Second-order bounds on the π population of C5 in pyridazine

Pyridazine, C₄H₄N₂, is the planar ring N–N–CH–CH–CH–CH, numbered 1 to 6 in that order. The ring atoms lie on a circle in the yz plane, with z pointing from its centre to the middle of N1–N2 and numbers increasing from +z towards +y, and outside bonds are radial. Its bonds, and their symmetric copies, are N1–N2 = 1.32, N2–C3 = 1.33, C3–C4 = 1.40, C4–C5 = 1.39 and C–H = 1.09 Å. Ĥ is the Coulomb Hamiltonian of 6 π electrons (36 more are frozen) in 6 orbitals: π₁² π₂² π₃² of Hartree–Fock (RHF) in cc-pVDZ, and the 3 virtual π combinations closest to the STO-3G space. Its rounded integrals define a finite-basis problem, not the continuum one. Energies are in Eh, with totals counted from E(RHF) = −262.667 Eh. The Fock levels are π₁ −0.575 (26% each on N1 and N2), π₂ −0.398 (33% each on C4 and C5), π₃ −0.383 (32% each on C3 and C6), π₄ 0.180 (25% each on N1 and N2), π₅ 0.206 (34% each on C3 and C6) and π₆ 0.423 (20% each on C4 and C5). Percentages are uncertified weights of orbitals on atoms and, below, of vectors in excitations i → a of the RHF determinant (only the largest are listed).

ψ is the lowest of 92 ¹A₁ states (in C₂v), and A is the π population of C5, the number of electrons in its atomic orbital, averaged over its C₂v images. Operators are projected on these states. Atomic orbitals are the valence STO-3G functions, projected on the active orbitals and Löwdin-orthogonalized. Enclose ⟨A⟩ in ψ with a width quadratic in the error of the trial states φ: configuration interaction truncated by excitation rank. A sharp floor under the second level may be used. Bounds are rounded outwards. Widths are taken from the printed bounds; other table entries, intermediate steps and diagnostics use unrounded values.

As exceptions, shares of the width and ratios quoted in the text come from the printed numbers. The bound s on the sine of φ's angle to ψ is rounded up.

The one-electron matrix of A has the rounded eigenvalues 0 (×4), 0.5 (×2). Filling the unrounded ones from either end with 3 pairs gives A₋ = 0 ≤ A ≤ A₊ = 2. The second ¹A₁ level (44% π₃ → π₄), rounded down, is β = 0.164. A verified Cholesky factorization of Ĥ − β plus a rank-one term proves that only ψ lies below it (this step needs the whole matrix, and is not timed below). Let E and a be the means in φ, r = (Ĥ − E)φ, σ = ‖r‖ and f = (A − a)φ. By Temple and Eckart, the sine of φ's angle to ψ is at most s = σ/√(σ² + (β − E)²).

For x ⊥ φ, subtracting [Ĥ, |x⟩⟨φ| − |φ⟩⟨x|] from A leaves ⟨A⟩ unchanged since ψ is an eigenstate (the hypervirial theorem). In φ, the mean becomes a′ = a − 2⟨r, x⟩ and the spread ρ = ‖f − Kx‖, where K is Ĥ − E projected off φ. Splitting ψ along and across φ then puts ⟨A⟩ between a′ ∓ 2sρ + s²(A∓ − a′ ∓ 2σ‖x‖), and solving Kx ≈ f removes the term linear in s.

CISDTQ has E = −0.0768 and σ = 0.01045, so s = 0.01045/√(0.01045² + 0.2408²) ≈ 0.0434. It has a = 0.96742, ‖f‖ = 0.2954 and ⟨r, f⟩ = −2.44×10⁻⁷. On f, K has mean 0.49382 and root mean square 0.50186, so the best multiple is x = (0.49382/0.50186²) f = 1.96 f, with ρ = 0.2954×√(1 − (0.49382/0.50186)²) ≈ 0.0527. With x minimizing ρ among m vectors f, Kf, …:
m | ms | ρ | ‖x‖ | a′ | 2sρ | lower | upper
0 | – | 0.295 | 0 | 0.96742 | 0.0256 | 0.939 | 0.995
1 | 0.7 | 0.0527 | 0.579 | 0.96743 | 0.00457 | 0.961 | 0.974
2 | 2 | 0.0194 | 0.610 | 0.96745 | 0.00168 | 0.9639 | 0.9711
4 | 3 | 0.00451 | 0.618 | 0.96744 | 0.000391 | 0.9652 | 0.9698
8 | 5 | 0.000420 | 0.619 | 0.96744 | 3.64×10⁻⁵ | 0.9655 | 0.9695
16 | 7 | 1.12×10⁻⁶ | 0.619 | 0.96744 | 9.71×10⁻⁸ | 0.9655 | 0.9695

At m = 8 the bounds are 0.96744 − 3.64×10⁻⁵ − 0.00188×(0.967 + 0.013) and 0.96744 + 3.64×10⁻⁵ + 0.00188×(1.033 + 0.013). The two terms in ρ are then 1.8% of the width, against 91% at m = 0. The last x is 45% π₂ → π₅, 22% π₃ → π₄ and 14% π₃ → π₆, and its largest contributions to a′ − a are 1.8×10⁻⁵ (π₁² π₂ π₃² → π₄² π₅ π₆²), 1.5×10⁻⁵ (π₁² π₂² π₃² → π₄² π₅² π₆²) and −9.1×10⁻⁶ (π₁² π₂² π₃ → π₄² π₅² π₆).

Diagonalization gives 0.9674, from which these errors are counted. Each row uses the first m within 15% of its best width (before clipping to A's range), and the last column divides its width by 0.00504, the distance from RHF's 0.96240 to the uncertified true 0.96744 (A₋ or A₊ marks a bound no better than that):
φ | dimension | σ | s | error of a | of the last a′ | width at m = 0 | m used | lower | upper | relative width
RHF | 1 | 0.244 | 0.831 | −0.0050 | 0.0011 | 2.0 | 2 | A₋ | A₊ | 400
CISD | 30 | 0.0824 | 0.330 | −0.0016 | −3.5×10⁻⁵ | 0.62 | 4 | 0.84 | 1.10 | 52
CISDT | 62 | 0.0757 | 0.305 | −0.00086 | −7.0×10⁻⁵ | 0.56 | 4 | 0.86 | 1.08 | 44
CISDTQ | 87 | 0.0104 | 0.0434 | −1.8×10⁻⁵ | −5.5×10⁻⁷ | 0.056 | 8 | 0.9655 | 0.9695 | 0.79
CISDTQ5 | 91 | 0.0103 | 0.0429 | −1.5×10⁻⁵ | −9.7×10⁻⁷ | 0.055 | 8 | 0.9656 | 0.9694 | 0.75

From CISD to CISDTQ5, s falls 7.7-fold, the plain width 11-fold and the corrected one 68-fold. The RHF value, 0.9623997, is first excluded by CISDTQ, and CISDTQ5 proves that correlation in this space raises ⟨A⟩ by 0.0032 to 0.0071. Of the uncertified shift, 0.00504, changes of occupation (chiefly π₁ −0.044, π₂ −0.086, π₃ −0.084, π₄ +0.096 and π₅ +0.081) supply −0.00075. The other 0.00579 is off-diagonal, A_pq times the density matrix, with its largest terms from π₁–π₂ (2×0.171×0.0154 ≈ 0.0053), π₂–π₅ (2×0.165×0.0153 ≈ 0.0050) and π₄–π₆ (2×0.217×(−0.00596) ≈ −0.0026).